Critical couplings of the well r e^(−r) + e^(−3r), from Birman–Schwinger traces

In the continuum in three dimensions, H = −∇² − g v(r) (ħ = 1, mass ½), with v(r) = r e^(−r) + e^(−3r). Bound states with ℓ = 0 appear at couplings g₁ < g₂ < …. Bound the first two from the sums Tₙ = Σⱼ gⱼ⁻ⁿ, then repeat for v multiplied by e^(−r) and for v multiplied by r.

Bounds are rounded outwards (lower ones down, upper ones up). Percentages come from the printed numbers.

At zero energy the reduced radial function obeys f″ = −g v f. Starting from f(∞) = 1, it is regular when the Jost function D(g) = f(0) vanishes. In f = Σ(−g)ⁿfₙ, with f₀ = 1, each fₙ₊₁ is v fₙ integrated twice from infinity. With D = Σ(−g)ⁿdₙ:

v f₀ = r e^(−r) + e^(−3r)
f₁ = (2 + r)e^(−r) + e^(−3r)/9
d₁ = 2 + 1/9 = 19/9 ≈ 2.111111
v f₁ = (2r + r²)e^(−2r) + (2 + 10r/9)e^(−4r) + e^(−6r)/9
f₂ = (7/8 + r + r²/4)e^(−2r) + (23/144 + 5r/72)e^(−4r) + e^(−6r)/324
d₂ = 7/8 + 23/144 + 1/324 = 1345/1296 ≈ 1.037809
v f₂ = (7r/8 + r² + r³/4)e^(−3r) + (7/8 + 167r/144 + 23r²/72)e^(−5r) + (23/144 + 47r/648)e^(−7r) + e^(−9r)/324
f₃ = (53/324 + 65r/216 + r²/6 + r³/36)e^(−3r) + (637/11250 + 1019r/18000 + 23r²/1800)e^(−5r) + (1637/444528 + 47r/31752)e^(−7r) + e^(−9r)/26244
d₃ = 53/324 + 637/11250 + 1637/444528 + 1/26244 ≈ 0.2239231
d₄ ≈ 0.02707953, d₅ ≈ 0.002093181

Decimals are shown rounded, and later steps use unrounded values. D is the determinant Π(1 − g/gⱼ) of a positive kernel, so T₁ = d₁, T₂ = d₁T₁ − 2d₂, and so on by Newton's identities:

T₂ = 361/81 − 1345/648 = 1543/648 ≈ 2.381173
T₃ = 29317/5832 − 25555/11664 + 5039217637/7501410000 ≈ 3.507760
T₄ ≈ 7.405272 − 2.471202 + 0.4727266 − 0.1083181 ≈ 5.298479
T₅ ≈ 8.031791

Positivity means Tₙ^(−1/n) < g₁ < Tₙ₋₁/Tₙ. By Bonferroni's inequalities, the first zero of D cut off at order n is a lower bound for odd n and an upper one for even n. A validated node count gives 0.65924811 < g₁ < 0.65924812, and brackets give each printed bound's relative error, from the middle of that interval.

n | Tₙ^(−1/n) | Tₙ₋₁/Tₙ | zero at order n
1 | 0.473 (28%) | none | 0.473 (28%)
2 | 0.648 (1.7%) | 0.887 (35%) | 0.751 (14%)
3 | 0.6581 (0.17%) | 0.679 (3.0%) | 0.6545 (0.72%)
4 | 0.65911 (0.021%) | 0.6621 (0.43%) | 0.65950 (0.038%)
5 | 0.659230 (0.0027%) | 0.65969 (0.067%) | 0.6592391 (0.0014%)

Four traces also define a 2×2 Ritz problem, (T₁ − gT₂)(T₃ − gT₄) = (T₂ − gT₃)², or g² − 9.074311g + 5.558074 = 0. Its roots G₁ ≈ 0.660597 and G₂ ≈ 8.4137 give g₁ ≤ 0.6606, 2.1 times closer than T₃/T₄, and g₂ ≤ 8.42. Taking G₂⁻⁴ ≈ 0.000200 out of T₄ raises that trace's bound from 0.6591165 to g₁ ≥ 0.6591227, which removes 4.7% of its error. Taking G₁⁻² ≈ 2.29154 out of T₂ gives g₂ ≥ 3.34, which is 15% below the node count's g₂ ≈ 3.9501.

For v multiplied by e^(−r):
v f₀ = r e^(−2r) + e^(−4r)
f₁ = (1/4 + r/4)e^(−2r) + e^(−4r)/16
d₁ = 1/4 + 1/16 = 5/16 = 0.3125
v f₁ = (r/4 + r²/4)e^(−4r) + (1/4 + 5r/16)e^(−6r) + e^(−8r)/16
f₂ = (7/512 + r/32 + r²/64)e^(−4r) + (17/1728 + 5r/576)e^(−6r) + e^(−8r)/1024
d₂ = 7/512 + 17/1728 + 1/1024 = 677/27648 ≈ 0.02448640
v f₂ = (7r/512 + r²/32 + r³/64)e^(−6r) + (7/512 + 71r/1728 + 7r²/288)e^(−8r) + (17/1728 + 89r/9216)e^(−10r) + e^(−12r)/1024
f₃ = (53/165888 + 65r/55296 + r²/768 + r³/2304)e^(−6r) + (725/1769472 + 23r/27648 + 7r²/18432)e^(−8r) + (1627/13824000 + 89r/921600)e^(−10r) + e^(−12r)/147456
d₃ = 53/165888 + 725/1769472 + 1627/13824000 + 1/147456 = 566471/663552000 ≈ 0.0008536950
d₄ ≈ 0.00001674785
T₂ = 25/256 − 677/13824 = 673/13824 ≈ 0.04868345
T₃ = 3365/221184 − 3385/442368 + 566471/221184000 = 2238971/221184000 ≈ 0.01012266
T₄ ≈ 0.003163332 − 0.001192082 + 0.0002667797 − 0.00006699141 ≈ 0.002171038
Then g² − 57.55817g + 245.9462 = 0, so 4.6327 ≤ g₁ ≤ 4.649 and, from T₂, 20.3 ≤ g₂ ≤ 53.0.

For v multiplied by r:
v f₀ = r²e^(−r) + r e^(−3r)
f₁ = (6 + 4r + r²)e^(−r) + (2/27 + r/9)e^(−3r)
d₁ = 6 + 2/27 = 164/27 ≈ 6.074074
v f₁ = (6r² + 4r³ + r⁴)e^(−2r) + (6r + 110r²/27 + 10r³/9)e^(−4r) + (2r/27 + r²/9)e^(−6r)
f₂ = (57/8 + 21r/2 + 27r²/4 + 2r³ + r⁴/4)e^(−2r) + (89/288 + 1223r/1728 + 155r²/432 + 5r³/72)e^(−4r) + (7/5832 + r/243 + r²/324)e^(−6r)
d₂ = 57/8 + 89/288 + 7/5832 = 173449/23328 ≈ 7.435228
d₃ ≈ 3.826682, d₄ ≈ 1.081242
T₂ = 26896/729 − 173449/11664 = 28543/1296 ≈ 22.02392
T₃ = 1170263/8748 − 7111409/157464 + 358886330765700949/31261751104500000 ≈ 100.0928
T₄ ≈ 607.9713 − 163.7529 + 23.24355 − 4.324967 ≈ 463.1370
Then g² − 3.353372g + 0.6771745 = 0, so 0.215563 ≤ g₁ ≤ 0.21583 and, from T₂, 1.34 ≤ g₂ ≤ 3.14.

In these two cases node counts give g₁ ≈ 4.6343 and 0.215583, and g₂ ≈ 24.337 and 1.5495, so g₂/g₁ goes from 5.99 to 5.25 and 7.19. Bargmann's 1/T₁ now falls short of g₁ by 31% and 24%, and T₂^(−1/2) by 2.2% and 1.2%.